Two-electron density-matrix bounds for uracil (C₄H₄N₂O₂), (12e, 11o)

The model geometry is planar Cs, with these bond lengths in Å: C1–O1 1.21; C1–C2 1.45; C1–N2 1.40; C2–C3 1.34; C3–N1 1.36; C4–N1 1.38; C4–O2 1.20; C4–N2 1.37; C2–H1 1.08; C3–H2 1.08; N1–H3 1.01; N2–H4 1.01. Angles: N2–C1–C2 113°, O1–C1–C2 126°, C3–C2–C1 120°, C4–N2–C1 128°, O2–C4–N2 124°, H1–C2–C1 118°, H4–N2–C1 116°, H2–C3–C2 122°, H3–N1–C3 121°. H is the Coulomb Hamiltonian of 12 electrons in the 11 natural orbitals of a ¹A′ CASSCF/6-31G solution, with 23 inner orbitals (22 a′, 1 a″) kept full. This finite model is defined by its integrals in double precision, and its lower bounds say nothing about the continuum.

Orbitals (Cs labels; main atomic weights):
1 (a″): π(C3–N1, C4–N1); N1 2p 77%, C3 2p 9%
2 (a′): σ(N1–H3); N1 2p 36%, H3 1s 24%, C3 2p 15%
3 (a′): σ(C3–H2); H2 1s 31%, C3 2p 27%, N1 2p 13%
4 (a″): π(C4–O2); O2 2p 51%, C4 2p 20%
5 (a″): π(C1–O1, C1–C2); O1 2p 29%, O2 2p 21%, C1 2p 19%
6 (a″): mixed π; O1 2p 34%, C2 2p 32%, C3 2p 26%
7 (a″): π*(C–O, C–C, C–N); C3 2p 40%, C2 2p 18%, C1 2p 17%
8 (a″): π*(C–O, C–C); C4 2p 26%, C1 2p 22%, C2 2p 16%
9 (a″): π*(C–O, C–C, C–N); C4 2p 28%, C1 2p 17%, O2 2p 11%
10 (a′): σ*(C3–H2); H2 1s 39%, H3 1s 19%, C3 2p 16%
11 (a′): σ*(N1–H3); H3 1s 41%, N1 2p 17%, H2 1s 16%

The determinant Φ with occupations |22222200000⟩ lies at −412.2718 hartree. E is H's lowest singlet eigenvalue, in millihartree (mEh) from there, and −E will be called the correlation energy. How closely does each positivity condition bound E, and what does it forbid?

Energy bounds are rounded outwards (lower ones down, upper ones up). The gaps and percentages that follow come from the printed numbers, and are rounded down where marked ≥.

⟨H⟩ is linear in the one- and two-electron density matrices (the moments), so its minimum under conditions that every state obeys is a lower bound, here certified in interval arithmetic. The minimizing moments are called the optimum. With annihilators a, occupations n = a†a and their total N, ⟨B†B⟩ ≥ 0 for any linear combination B of monomials aa (D), a†a† (Q) or a†a (G). For aaa (T1) or a†aa (T2), the three-electron terms cancel in ⟨B†B + BB†⟩ ≥ 0. The moments are spin-invariant, and obey the sum rules ⟨X(N − 12)⟩ = ⟨XS_z⟩ = 0 for X = 1 or a†a. So the 12 electrons form 21 singlet and 45 triplet pairs, and the 10 holes 15 and 30. The 1,969 distinct moments fill blocks of these sizes.
operators | A′ | A″
D, Q, spin 0 | 38 | 28
D, Q, spin 1 | 27 | 28
G, spin 0 | 65 | 56
G, spin 1 | 65 | 56
T1, spin 1/2 | 216 | 224
T1, spin 3/2 | 88 | 77
T2, spin 1/2 | 652 | 679
T2, spin 3/2 | 304 | 301

H couples Φ by V = 91 mEh to a function with occupations |22222020000⟩ that lies Δ = 662 above it, so those two alone reach about Δ/2 − √(V² + Δ²/4) = −12. Full CI (30,632 ¹A′ functions) gives a state Ψ with the leading weights |22222200000⟩ 0.887, |22222020000⟩ 0.020, |22221111000⟩ 0.013, |22211201100⟩ 0.0085, |22221110100⟩ 0.0070, |21122200011⟩ 0.0050 and occupations 1.993, 1.982, 1.980, 1.953, 1.942, 1.914, 0.091, 0.063, 0.044, 0.019, 0.019. Ψ proves E ≤ −128.9852 and is numerically exact, so a lower bound's gap to that is its own slack. Among cheaper upper bounds, CISD (258 functions) gives −118.7, CISDT (1,762 functions) gives −119.5 and CISDTQ (6,824 functions) gives −128.62.

In the ladder, Pauli caps each spin orbital at one electron. An eigenvalue is the least value of a condition's mean square over B with coefficients of norm 1, and the last column has those below −10⁻⁵ of the next two conditions, at each optimum.
conditions | E ≥ | gap | gap over −E | seconds | eigenvalues
D | −9397 | 9268.0148 | 7185% | 1.9 | Q −5.0, G −30
D+Pauli | −6821 | 6692.0148 | 5188% | 2.1 | Q −1.0, G −10
DQ | −1443 | 1314.0148 | 1019% | 2.2 | G −3.6, T1 −0.50
DG | −152.1 | 23.1148 | 18% | 2.8 | Q −0.045, T1 −0.045
DQG | −140.86 | 11.8748 | 9.2% | 3.1 | T1 −0.0093, T2 −0.018
DQG+T1 | −132.31 | 3.3248 | 2.6% | 7.1 | T2 −0.0044
DQG+T2 | −129.202 | 0.2168 | 0.17% | 91 | T1 −0.00013
DQG+T1+T2 | −129.1782 | 0.1930 | 0.15% | 96 | –

D alone lets orbital 2 [σ(N1–H3)] hold 4.04 electrons, and Pauli closes 28% of the D gap.

The D+Pauli optimum violates Q, for example on orbital 5 [π(C1–O1, C1–C2)]. For B = a†₅↑a†₅↓, B†B = (1−n₅↑)(1−n₅↓) = 1 − n₅↑ − n₅↓ + n₅↑n₅↓ has the mean 0.011 in Ψ, but −0.925 in that optimum. In all, Q closes 80% of the D+Pauli gap. Imposing this inequality alone gives E ≥ −6688, or 2.5% of the gain from Q.

The DQ optimum violates G, for example on orbitals 8 [π*(C–O, C–C)], 9 [π*(C–O, C–C, C–N)], 10 [σ*(C3–H2)] and 11 [σ*(N1–H3)]. Take B₁ = a†₉↑a₁₀↓ and B₂ = a†₈↑a₁₁↓.
rounded mean of | Ψ | DQ
B₁†B₁ = (1−n₉↑)n₁₀↓ = n₁₀↓ − n₉↑n₁₀↓ | 0.009 | 0.033
B₂†B₂ = (1−n₈↑)n₁₁↓ = n₁₁↓ − n₈↑n₁₁↓ | 0.009 | −0.040
B₁†B₂ = a†₁₀↓a₉↑a†₈↑a₁₁↓ = −a†₈↑a†₁₀↓a₁₁↓a₉↑ | 0.000 | −0.715
The last column's −0.040 for B₂ is already impossible, and the cross term makes it worse. For B = B₁ + B₂, ⟨B†B⟩ = 0.033 − 0.040 − 2×0.715 = −1.437, against 0.018 in Ψ. In all, G closes 99.1% of the DQ gap. Imposing this 2×2 block alone gives E ≥ −1439, or 0.3% of the gain from G. All of G on these 4 orbitals gives E ≥ −1433, or 0.8% of that gain.

The DG optimum violates Q, for example on orbitals 1 [π(C3–N1, C4–N1)], 6 [mixed π] and 7 [π*(C–O, C–C, C–N)]. Take B₁ = a†₇↑a†₇↓, B₂ = a†₆↑a†₆↓ and B₃ = a†₁↑a†₁↓.
rounded mean of | Ψ | DG
B₁†B₁ = (1−n₇↑)(1−n₇↓) = 1 − n₇↑ − n₇↓ + n₇↑n₇↓ | 0.938 | 0.927
B₂†B₂ = (1−n₆↑)(1−n₆↓) = 1 − n₆↑ − n₆↓ + n₆↑n₆↓ | 0.027 | 0.032
B₃†B₃ = (1−n₁↑)(1−n₁↓) = 1 − n₁↑ − n₁↓ + n₁↑n₁↓ | 0.002 | 0.006
B₁†B₂ = a₇↓a₇↑a†₆↑a†₆↓ = a†₆↑a†₆↓a₇↓a₇↑ | −0.140 | −0.153
B₁†B₃ = a₇↓a₇↑a†₁↑a†₁↓ = a†₁↑a†₁↓a₇↓a₇↑ | −0.023 | −0.085
B₂†B₃ = a₆↓a₆↑a†₁↑a†₁↓ = a†₁↑a†₁↓a₆↓a₆↑ | 0.004 | −0.001
For B = B₁ + 3B₂ + 4B₃, the last column gives ⟨B†B⟩ = 0.927 + 9×0.032 + 16×0.006 − 6×0.153 − 8×0.085 − 24×0.001 = −0.311, against 0.285 in Ψ. In all, Q closes 49% of the DG gap. Imposing this 3×3 block alone gains next to nothing. All of Q on these 3 orbitals gives E ≥ −151.7, or 3.6% of the gain from Q.

The DQG optimum violates T1, for example on orbitals 5 [π(C1–O1, C1–C2)], 6 [mixed π], 8 [π*(C–O, C–C)] and 9 [π*(C–O, C–C, C–N)]. Take B₁ = a₉↓a₆↑a₅↑ and B₂ = a₈↓a₆↑a₅↑ (braces are anticommutators).
rounded mean of | Ψ | DQG
{B₁†, B₁} = n₅↑n₆↑n₉↓ + (1−n₅↑)(1−n₆↑)(1−n₉↓) = 1 − n₅↑ − n₆↑ − n₉↓ + n₅↑n₆↑ + n₅↑n₉↓ + n₆↑n₉↓ | 0.0106 | 0.0107
{B₂†, B₂} = n₅↑n₆↑n₈↓ + (1−n₅↑)(1−n₆↑)(1−n₈↓) | 0.0115 | 0.0041
{B₁†, B₂} = [n₅↑n₆↑ − (1−n₅↑)(1−n₆↑)]a†₉↓a₈↓ = −(1 − n₅↑ − n₆↑)a†₉↓a₈↓ | −0.0074 | −0.0084
In the last column the cross term's size exceeds the Cauchy–Schwarz limit √(0.0107×0.0041) = 0.0066. For B = B₁ + B₂, ⟨B†B + BB†⟩ = 0.0107 + 0.0041 − 2×0.0084 = −0.0020, against 0.0073 in Ψ. In all, T1 closes 72% of the DQG gap. Imposing this 2×2 block alone gains next to nothing. All of T1 on these 4 orbitals gives E ≥ −140.82, or 0.5% of the gain from T1.

The DQG optimum violates T2, for example on orbitals 7 [π*(C–O, C–C, C–N)], 10 [σ*(C3–H2)] and 11 [σ*(N1–H3)]. Take B₁ = a†₁₀↓a₁₁↑a₇↑ and B₂ = a†₁₁↓a₁₀↑a₇↑.
rounded mean of | Ψ | DQG
{B₁†, B₁} = n₇↑(1−n₁₀↓)n₁₁↑ + (1−n₇↑)n₁₀↓(1−n₁₁↑) = n₁₀↓ − n₇↑n₁₀↓ + n₇↑n₁₁↑ − n₁₀↓n₁₁↑ | 0.0055 | 0.0052
{B₂†, B₂} = n₇↑n₁₀↑(1−n₁₁↓) + (1−n₇↑)(1−n₁₀↑)n₁₁↓ | 0.0054 | 0.0004
{B₁†, B₂} = −[n₇↑ + (1−n₇↑)]a†₁₁↑a†₁₁↓a₁₀↓a₁₀↑ = −a†₁₁↑a†₁₁↓a₁₀↓a₁₀↑ | −0.0034 | −0.0036
In the last column the cross term's size exceeds the Cauchy–Schwarz limit √(0.0052×0.0004) = 0.0014. For B = B₁ + 2B₂, ⟨B†B + BB†⟩ = 0.0052 + 4×0.0004 − 4×0.0036 = −0.0076, against 0.0135 in Ψ. In all, T2 closes 98% of the DQG gap. Imposing this 2×2 block alone gains next to nothing. All of T2 on these 3 orbitals gives E ≥ −140.76, or 0.9% of the gain from T2.

T2 closes 94% of the DQG+T1 gap. Its eigenvalue −0.0044 at that optimum belongs to B = 0.22 a†₅↓a₆↓a₆↑ − 0.18 a†₈↑a₇↑a₆↑ − 0.17 a†₈↓a₉↓a₅↑ − 0.16 a†₇↓a₈↓a₆↑ + 0.15 n₅↓a₅↑ + …

The optima's moments, here and above, are uncertified. In this selection, n with no arrow counts both spins, and S is an orbital's spin.
rounded mean of | Ψ | DQG+T1+T2 | DQG+T1 | DQG | DQ
n₁ | 1.993 | 1.993 | 1.991 | 1.983 | 1.126
n₂ | 1.982 | 1.982 | 1.982 | 1.980 | 1.479
n₃ | 1.980 | 1.980 | 1.979 | 1.978 | 1.324
n₄ | 1.953 | 1.953 | 1.953 | 1.951 | 1.073
n₅ | 1.942 | 1.941 | 1.940 | 1.937 | 1.084
n₆ | 1.914 | 1.914 | 1.911 | 1.905 | 1.085
n₇ | 0.091 | 0.091 | 0.096 | 0.109 | 1.010
n₈ | 0.063 | 0.064 | 0.066 | 0.069 | 1.005
n₉ | 0.044 | 0.044 | 0.043 | 0.045 | 0.994
n₁₀ | 0.019 | 0.019 | 0.021 | 0.022 | 0.888
n₁₁ | 0.019 | 0.019 | 0.020 | 0.021 | 0.932
a†₇↑a†₇↓a₆↓a₆↑ | −0.140 | −0.140 | −0.139 | −0.146 | −0.066
a†₈↑a†₈↓a₄↓a₄↑ | −0.069 | −0.069 | −0.068 | −0.071 | −0.109
a†₈↑a†₈↓a₅↓a₅↑ | −0.064 | −0.064 | −0.067 | −0.076 | 0.073
S₅·S₆ | −0.016 | −0.016 | −0.015 | −0.014 | −0.039
S₇·S₈ | −0.013 | −0.013 | −0.012 | −0.007 | −0.048

So −129.1782 ≤ E ≤ −128.9852. CISD provably holds at least 118.7/140.86 ≥ 84.2% of the correlation energy by DQG, and 118.7/129.1782 ≥ 91.8% by DQG+T1+T2.